Certifying the spin gap of a 10-site piece of the triangular lattice in the Hubbard model

The sites, with one orbital each, lie on a triangular grid:

 1   2   3       4
   5       6   7   8
     9  10

The 12 nearest-neighbour bonds are 1–2–3, 6–7–8, 9–10, 1–5, 2–5, 3–6, 4–7, 4–8, 5–9 and 6–10. The Hamiltonian is H = −t Σ hᵢⱼ + U Σ nᵢ↑nᵢ↓, where hᵢⱼ = Σσ (c†ᵢσ cⱼσ + h.c.) hops along a bond. Here t = 1 and U = 1, so energies are in units of t.

For 10 electrons in this finite lattice model, E(S) is the lowest energy with total spin S. Which spin lies lowest, and by how much?

Bounds are rounded outwards (lower ones down, upper ones up). Gaps and percentages come from the rounded numbers.

The one-electron levels are −2.487, −2.176, −1.346, −1, 0.316, 0.706, 1, 1.329, 1.504 and 2.154, so 10 free electrons close a shell below a gap of 0.390. Site by site, the frontier orbitals are (0.55, −0.18, −0.49, −0.21, 0.01, 0.33, 0.28, −0.21, −0.37, 0.11) at 0.316 and (0.30, 0.21, −0.03, 0.24, −0.42, −0.19, −0.41, 0.24, −0.21, 0.57) at 0.706. The odd ring on sites 1, 2 and 5 puts the graph outside Lieb's theorem. The table has the first four of the six possible spins.

S | multiplets | free electrons | E(S) ≤ (Lanczos vector)
0 | 19,404 | −13.39 | −10.955
1 | 29,700 | −13.00 | −10.712
2 | 12,375 | −11.00 | −9.006
3 | 1,925 | −8.32 | −6.822

The trial states suggest Δ = E(1) − E(0) ≈ 0.243, but a positive lower bound on Δ needs a lower bound on E(1) above −10.955. We minimize ⟨H⟩ over moments for which ⟨A†B⟩ is a positive semidefinite matrix, and verify the dual solution in interval arithmetic. The sector enters as ⟨A†Z⟩ = 0 for Z = Σnᵢ − 10 and the total Sᶻ − S and S⁺, which annihilate a multiplet's top state. Moments are averaged over the symmetry (4↔8). Rung 0 draws A and B from 1, cᵢσ, nᵢ, nᵢ↑nᵢ↓, cᵢ↑cᵢ↓ and the spins Sᵢ, and each later rung adds a family, all together with adjoints, spin-rotated images and i ↔ j.

rung | added | moments | seconds | E(0) ≥ | E(1) ≥ | Δ ≥ | Δ ≤
0 | – | 276 and 505 | 0.3 | −12.932 | −12.755 | −1.800 | 2.220
1 | nᵢ↓cᵢ↑ on the 10 sites | 386 and 725 | 0.3 | −11.242 | −10.846 | 0.109 | 0.530
2 | Sᶻᵢcⱼ↑ + S⁻ᵢcⱼ↓ on the 12 bonds | 867 and 1733 | 3.0 | −11.043 | −10.766 | 0.189 | 0.331
3 | Sᶻᵢcₖ↑ + S⁻ᵢcₖ↓ on the 12 pairs i, k two bonds apart | 1701 and 3612 | 16 | −11.004 | −10.753 | 0.202 | 0.292

Rung 1 is the first to prove Δ > 0, and the last bracket is 37% as wide as the expected gap. For the other spins, rung 0 without the condition on S⁺ gives E(S) ≥ −10.732 for all S ≥ 2. So the ground state is a singlet, and these bounds put every other spin at least 0.202 higher. The differences of each rung's two lower bounds, 0.396, 0.277 and 0.251 from rung 1 on, are only estimates. At rung 2, a rotation-invariant mixture with only ⟨S²⟩ ≥ 2 has 867 moments and gives E(1) ≥ −11.043, a loss of 0.277. Keeping Sᶻ = 1 but dropping the condition on S⁺ gives −10.766, with no loss at these digits.

Some uncertified moments at rung 3, beside the symmetry-averaged trial states', are:

moment | S = 0, optimum | S = 0, trial | S = 1, optimum | S = 1, trial
⟨Sᶻ₁⟩ | 0.000 | 0.000 | 0.231 | 0.234
⟨Sᶻ₂⟩ | 0.000 | 0.000 | 0.017 | 0.013
⟨Sᶻ₃⟩ | 0.000 | 0.000 | 0.126 | 0.127
⟨Sᶻ₄⟩ | 0.000 | 0.000 | 0.049 | 0.046
⟨Sᶻ₅⟩ | 0.000 | 0.000 | 0.088 | 0.089
⟨Sᶻ₆⟩ | 0.000 | 0.000 | 0.051 | 0.049
⟨Sᶻ₇⟩ | 0.000 | 0.000 | 0.153 | 0.157
⟨Sᶻ₉⟩ | 0.000 | 0.000 | 0.069 | 0.066
⟨h₁₂⟩ | 0.749 | 0.718 | 1.089 | 1.102
⟨h₁₅⟩ | 1.247 | 1.281 | 0.858 | 0.848
⟨h₂₃⟩ | 1.451 | 1.473 | 1.233 | 1.236
⟨h₂₅⟩ | 0.910 | 0.924 | 0.823 | 0.826
⟨h₃₆⟩ | 0.780 | 0.744 | 1.057 | 1.058
⟨h₄₇⟩ | 0.864 | 0.868 | 0.860 | 0.854
⟨h₄₈⟩ | 1.575 | 1.589 | 1.569 | 1.589
⟨h₅₉⟩ | 1.022 | 1.000 | 1.256 | 1.270
electrons per orbital at 0.316 | 1.817 | 1.916 | 1.004 | 0.997
electrons per orbital at 0.706 | 0.141 | 0.065 | 0.972 | 0.993
electrons per orbital at 1.000 | 0.032 | 0.017 | 0.028 | 0.015
electrons per orbital at 1.329 | 0.025 | 0.022 | 0.025 | 0.018

For other values of U the first rungs give these lower bounds on Δ.

U | E(0) ≤ | E(1) ≤ | difference | rung 1 | rung 2
−8 | −43.774 | −38.876 | 4.898 | 3.080 | 3.558
−2 | −19.315 | −18.384 | 0.931 | 0.526 | 0.652
2 | −8.921 | −8.748 | 0.173 | −0.314 | −0.011
4 | −6.035 | −5.897 | 0.138 | −1.021 | −0.297
8 | −3.388 | −3.297 | 0.091 | −1.172 | −0.330
16 | −1.754 | −1.706 | 0.048 | −0.739 | −0.183